18 + 4 unequal charges on the sphere S³ with the logarithmic repulsion −ln r

22 classical particles lie on the unit sphere in ℝ⁴: 18 of kind A with charge q = 1 and 4 of kind B with charge q = 6. A pair at chord distance r has the energy qq′ times −ln r. Enclose the lowest total energy E₀.

Bounds are rounded outwards (lower ones down, upper ones up). Unless stated otherwise, gaps come from the printed bounds, and shares of the gap are rounded so that they add up.

With t = x·y = 1 − r²/2, two unit charges have f(t) = −½ ln(2 − 2t). The zonal polynomials of S³ are P₁ = t, P₂ = (4t² − 1)/3, P₃ = 2t³ − t, P₄ = (16t⁴ − 12t² + 1)/5, … By the addition theorem, Σ_ij z_i z_j P_k(t_ij) ≥ 0 for any weights z.

First take z = q. Then any h = Σ c_k P_k ≤ f with c₁, c₂, … ≥ 0 gives E₀ ≥ [1764c₀ − 162h(1)]/2, as Σq = 42 and Σq² = 162. That is the Delsarte–Yudin problem for M = 98/9 ≈ 10.889 equal particles. If their low multipoles vanished, a particle's partners would have Σ t^j = M⟨t^j⟩ − 1, with the uniform average ⟨t^j⟩, that is −1, 1.7222, −1, 0.3611, … The best h of degree m touches f at the nodes t of their Gauss or Radau rule, with weights w, and proves 81 Σ w f. The table uses the unrounded t and w.
m | t (w) | f(t) | lower bound
1 | −0.101 (9.89) | −0.3947 | −316.2
2 | −1 (1.67), 0.081 (8.22) | −0.6931, −0.3042 | −296.3
3 | −0.688 (3.19), 0.178 (6.7) | −0.6083, −0.2484 | −291.97

A single h touches f at the same t for all pairs, whatever their charges. Instead give pairs of the kinds a and b their own h_ab = c_ab + Σ G_k[a, b] P_k ≤ f. If the matrices G_k are positive semidefinite, each multipole term T_k = ½ Σ_ij q_i q_j G_k[a_i, a_j] P_k(t_ij) is nonnegative, and E is a constant plus Σ_pairs qq′(f − h_ab) + Σ T_k. A certificate of degree 4, checked in interval arithmetic, is
h_AA = −0.2662 + 0.6228 P₁ + 0.2899 P₂ + 0.1486 P₃ + 0.0544 P₄
h_AB = −0.28462 + 0.5554 P₁ + 0.1889 P₂ + 0.0458 P₃ − 0.002 P₄
h_BB = −0.30688 + 0.4953 P₁ + 0.1231 P₂ + 0.0142 P₃ + 0.0001 P₄
The G_k pass an exact positivity test, with determinants 3.7×10⁻⁶, 3.5×10⁻⁶, 1.2×10⁻⁵, 1.4×10⁻⁶. The constant is qq′c_ab for each pair, less ½q² Σ_k G_k[a, a] for each particle:
E₀ ≥ 153 × (−0.2662) + 432 × (−0.28462) + 216 × (−0.30688) − 9 × 1.1157 − 72 × 0.6327 = −285.56622.

Semidefinite programs give the best certificates. The middle columns are the dual optimum's nearest shell with at least 0.05 partners, as t (partners), and are uncertified.
degree | A around A | A around B | B around B | lower bound | seconds
1 | 0.047 (17) | −0.085 (18) | −0.236 (3) | −314.6 | 0.04
2 | 0.315 (14.6) | 0.096 (14) | −0.17 (3) | −293.50 | 0.07
4 | 0.603 (7.6) | 0.188 (12.42) | −0.161 (2.74) | −285.53 | 0.1
5 | 0.642 (6.57) | 0.232 (10.22) | −0.139 (2.86) | −284.622 | 0.2
6 | 0.661 (6.09) | 0.233 (9.43) | −0.124 (3) | −284.474 | 0.2
10 | 0.658 (6.16) | 0.236 (9.34) | −0.125 (3) | −284.473 | 0.3
18 | 0.659 (6.15) | 0.235 (9.39) | −0.124 (2.99) | −284.473 | 0.7

The best of 800 numerical descents has its nearest pairs in these ranges (up to four in a row).
pairs | t (partners) | energy of all such pairs
A around A | 0.78 to 0.5 (5.67), 0.42 to 0.34 (0.67), 0.27 to −0.6 (10.22), −0.84 to −0.85 (0.44) | −31.210
A around B | 0.36 to 0.16 (9.5), −0.24 (0.5), −0.32 to −0.48 (3.5), −0.55 to −0.66 (2) | −160.966
B around B | −0.13 to −0.14 (1.5), −0.2 to −0.22 (1.5) | −91.963
So −284.473 ≤ E₀ ≤ −284.139. Relative to the correlation energy (the 83.89 saved over random positions), the gap is 9.3% with a single h of degree 3, and with matrices 36% at degree 1, 11% at 2, 1.7% at 4, 0.58% at 5, 0.40% at 6, 0.40% at 10 and 0.40% at 18.

From unrounded values, the last gap comes from f − h on AB pairs (24%), f − h on AA pairs (23%), T₆ (19%), T₅ (14%) and other terms, each no larger (20% in all). In the degree-18 certificate, the top eigenvectors of G₁, G₂, …, times the charges, weight a B 5.28, 3.74, 1.59, −0.42, −1.63, −1.42 times as much as an A, against the charge ratio 6.